A quantum dot of 21 unit cubes in four layers

Layer 1:
· · · · ·
· · · · ·
· A B · ·
· · C · ·

Layer 2:
· · D · ·
· E · · ·
· F G · ·
H I · · ·

Layer 3:
· · J · ·
· K L · ·
· M N · ·
· · O · ·

Layer 4:
· · · · ·
· P Q R S
· · · · ·
· T U · ·

Layers are stacked along z, with x to the right and y up the page. Bound the lowest eigenvalue λ of the continuum −∇² in the union of A to U, with ψ = 0 on its surface. How is the kinetic energy shared between the directions?

Bounds, including the ranges in percent, are rounded outwards (lower ones down, upper ones up). Gaps and those ranges come from the printed bounds.

Enlarging the dot lowers λ, so the enclosing 5×4×4 box gives λ ≥ π²(1/25 + 1/16 + 1/16) ≥ 1.628. The ball of the same volume 21, with a radius just under 1.7115, lies lower too (Faber–Krahn), so λ ≥ π²/1.7115² ≥ 3.369. Along a wall-to-wall chord of length ℓ, the kinetic energy is at least π²/ℓ² per unit probability. Summed over the axis-parallel chords through a point, 1/ℓ² is 1/16 + 1/9 + 1/4 = 61/144 in N; 1/9 + 1/9 + 1/4 = 17/36 in F; 1/16 + 1/4 + 1/4 = 9/16 in L; 1/9 + 1/4 + 1/4 = 11/18 in B, K and M; 1/16 + 1/9 + 1 = 169/144 in P; 1/9 + 1/9 + 1 = 11/9 in E; and no less in A, C, D, G, H, I, J, O, Q, R, S, T and U. So λ ≥ 61π²/144 ≥ 4.180.

A plane section, which costs at least its own lowest level (certified separately), can replace two of the chords. Each cube then pays for its section and for the chord normal to it.

normal | sections and their lower bounds | a cheapest cube | λ ≥
x | AEFIKMP 4.16; BCDGJLNOQU 6.96; H, R, S, T 19.73 | P: 4.16 + π²/16 | 4.77
y | ABFGMN 3.56; EKLPQRS 4.48; OTU 9.58; DJ, HI 12.33; C 19.73 | N: 3.56 + π²/16 | 4.17
z | JKLMNO 4.48; EFGHI 7.68; ABC 9.58; PQRS 10.48; TU 12.33; D 19.73 | K: 4.48 + π²/9 | 5.57

The inscribed 2×1×3 box ABFGMN gives λ ≤ 49π²/36 ≤ 13.44. A better trial state mixes the normalized ground states of four boxes, each extended by zero: u₁ on ABFGMN (2×1×3, level 13.44), u₂ on EFKM (1×2×2, level 14.81), u₃ on KLMN (2×2×1, level 14.81) and u₄ on KLPQ (2×1×2, level 14.81). Where they overlap, (∫uᵢuⱼ, ∫∇uᵢ·∇uⱼ) is (0.291, 1.77) for u₁u₂; (0.214, 1.30) for u₁u₃; (0.360, 2.67) for u₂u₃ and u₃u₄; (0.114, 0.283) for u₂u₄. These are rounded to the safe side, and ψ = 10u₁ + 9u₂ + 8u₃ + 6u₄ has ∫ψ² ≥ 466.332 and ∫|∇ψ|² ≤ 5222.574, so λ ≤ 11.20.

Hersch's method gives each shared face its own number p, and adds p∫ψ² over that face to the energy on one side and −p∫ψ² on the other, which changes nothing in total. Each cube then separates into intervals with these Robin coefficients at their ends (∞ at walls), and λ is at least the lowest cube's level. The table gives each interval's two coefficients and its ground state, with rounded constants and coordinates measured within the cube, and adds up the exact levels, each rounded down.

cube | x ends: ground state | y | z | level ≥
A | (∞, 0.3): sin(1.74x) | (∞, ∞): sin(πy) | (∞, −2.2): sinh(2.14z) | 3.03 + 9.86 − 4.58 = 8.31
B | (−0.3, ∞): sin(1.35(1−x)) | (3.4, ∞): sin(2.51(1−y)) | (∞, −1): z | 1.82 + 6.28 = 8.10
C | (∞, ∞): sin(πx) | (∞, −3.4): sinh(3.39y) | (∞, ∞): sin(πz) | 9.86 − 11.51 + 9.86 = 8.21
D | (∞, ∞): sin(πx) | (∞, ∞): sin(πy) | (∞, −3.4): sinh(3.39z) | 9.86 + 9.86 − 11.51 = 8.21
E | (∞, ∞): sin(πx) | (−1.4, ∞): sinh(1.14(1−y)) | (∞, −1.1): sinh(0.553z) | 9.86 − 1.31 − 0.31 = 8.24
F | (∞, 1.2): sin(2.09x) | (2.8, 1.4): sin(1.71y + 0.55) | (2.2, −0.3): sin(0.862z + 0.37) | 4.37 + 2.92 + 0.74 = 8.03
G | (−1.2, ∞): sinh(0.790(1−x)) | (∞, ∞): sin(πy) | (1, −1.1): cosh(1.11z + 1.5) | −0.63 + 9.86 − 1.24 = 7.99
H | (∞, −3.4): sinh(3.39x) | (∞, ∞): sin(πy) | (∞, ∞): sin(πz) | −11.51 + 9.86 + 9.86 = 8.21
I | (3.4, ∞): sin(2.51(1−x)) | (∞, −2.8): sinh(2.78y) | (∞, ∞): sin(πz) | 6.28 − 7.72 + 9.86 = 8.42
J | (∞, ∞): sin(πx) | (−2.8, ∞): sinh(2.78(1−y)) | (3.4, ∞): sin(2.51(1−z)) | 9.86 − 7.72 + 6.28 = 8.42
K | (∞, 0.4): sin(1.79x) | (0, ∞): cos(πy/2) | (1.1, 2): cos(1.54z − 0.62) | 3.20 + 2.46 + 2.36 = 8.02
L | (−0.4, ∞): sin(1.26(1−x)) | (−0.1, 2.8): sin(1.10(1−y) + 0.38) | (∞, 2): sin(2.29z) | 1.59 + 1.22 + 5.23 = 8.04
M | (∞, 0.1): sin(1.63x) | (∞, 0): sin(πy/2) | (0.3, ∞): sin(1.74(1−z)) | 2.66 + 2.46 + 3.03 = 8.15
N | (−0.1, ∞): sin(1.50(1−x)) | (2.8, 0.1): sin(1.24y + 0.42) | (1.1, ∞): sin(2.06(1−z)) | 2.26 + 1.52 + 4.24 = 8.02
O | (∞, ∞): sin(πx) | (∞, −2.8): sinh(2.78y) | (∞, 2.8): sin(2.43z) | 9.86 − 7.72 + 5.89 = 8.03
P | (∞, −0.3): sin(1.35x) | (∞, ∞): sin(πy) | (−2, ∞): sinh(1.92(1−z)) | 1.82 + 9.86 − 3.67 = 8.01
Q | (0.3, 3.4): sin(1.39(1−x) + 0.39) | (∞, ∞): sin(πy) | (−2, ∞): sinh(1.92(1−z)) | 1.94 + 9.86 − 3.67 = 8.13
R | (−3.4, 3.4): exp(−3.4x) | (∞, ∞): sin(πy) | (∞, ∞): sin(πz) | −11.56 + 9.86 + 9.86 = 8.16
S | (−3.4, ∞): sinh(3.39(1−x)) | (∞, ∞): sin(πy) | (∞, ∞): sin(πz) | −11.51 + 9.86 + 9.86 = 8.21
T | (∞, −3.4): sinh(3.39x) | (∞, ∞): sin(πy) | (∞, ∞): sin(πz) | −11.51 + 9.86 + 9.86 = 8.21
U | (3.4, ∞): sin(2.51(1−x)) | (∞, ∞): sin(πy) | (−2.8, ∞): sinh(2.78(1−z)) | 6.28 + 9.86 − 7.72 = 8.42

Hence λ ≥ 7.99, set by G, which beats the planes' 5.57. Subdividing tightens this. Each row below uses the optimal p on its grid for the lower bound, and Rayleigh–Ritz with piecewise triquadratic functions for the upper one. Graded parts grow as 1:3:5 from both ends.

parts per side | numbers p | functions | lower | upper | gap/upper | time
1 | 25 | 51 | 8.08 | 9.79 | 17% | 10 ms
2 equal | 352 | 807 | 8.52 | 9.54 | 11% | 70 ms
4 equal | 3424 | 8463 | 8.94 | 9.44 | 5.3% | 1.1 s
4 graded | 3424 | 8463 | 9.06 | 9.41 | 3.7% | 1.1 s
6 graded | 12240 | 31031 | 9.21 | 9.39 | 1.9% | 9.0 s

Let T be the ground state's kinetic energy along one axis. Multiplying that term by t is the same as dividing lengths along the axis by √t, and the new level is at most 9.39 + (t − 1)T.

axis | t | lower | upper | hence
x | 0.64 | 7.80 | 8.10 | T ≤ 4.42
x | 1.44 | 10.40 | 10.77 | T ≥ 2.29
y | 0.64 | 7.71 | 7.98 | T ≤ 4.67
y | 1.44 | 10.36 | 10.75 | T ≥ 2.20
z | 0.64 | 7.99 | 8.27 | T ≤ 3.89
z | 1.44 | 10.05 | 10.42 | T ≥ 1.50

With 9.21 ≤ λ ≤ 9.39, T is 24% to 48% of λ along x (the best trial state has 35.2%), 23% to 51% of λ along y (the best trial state has 36.4%) and 15% to 43% of λ along z (the best trial state has 28.4%).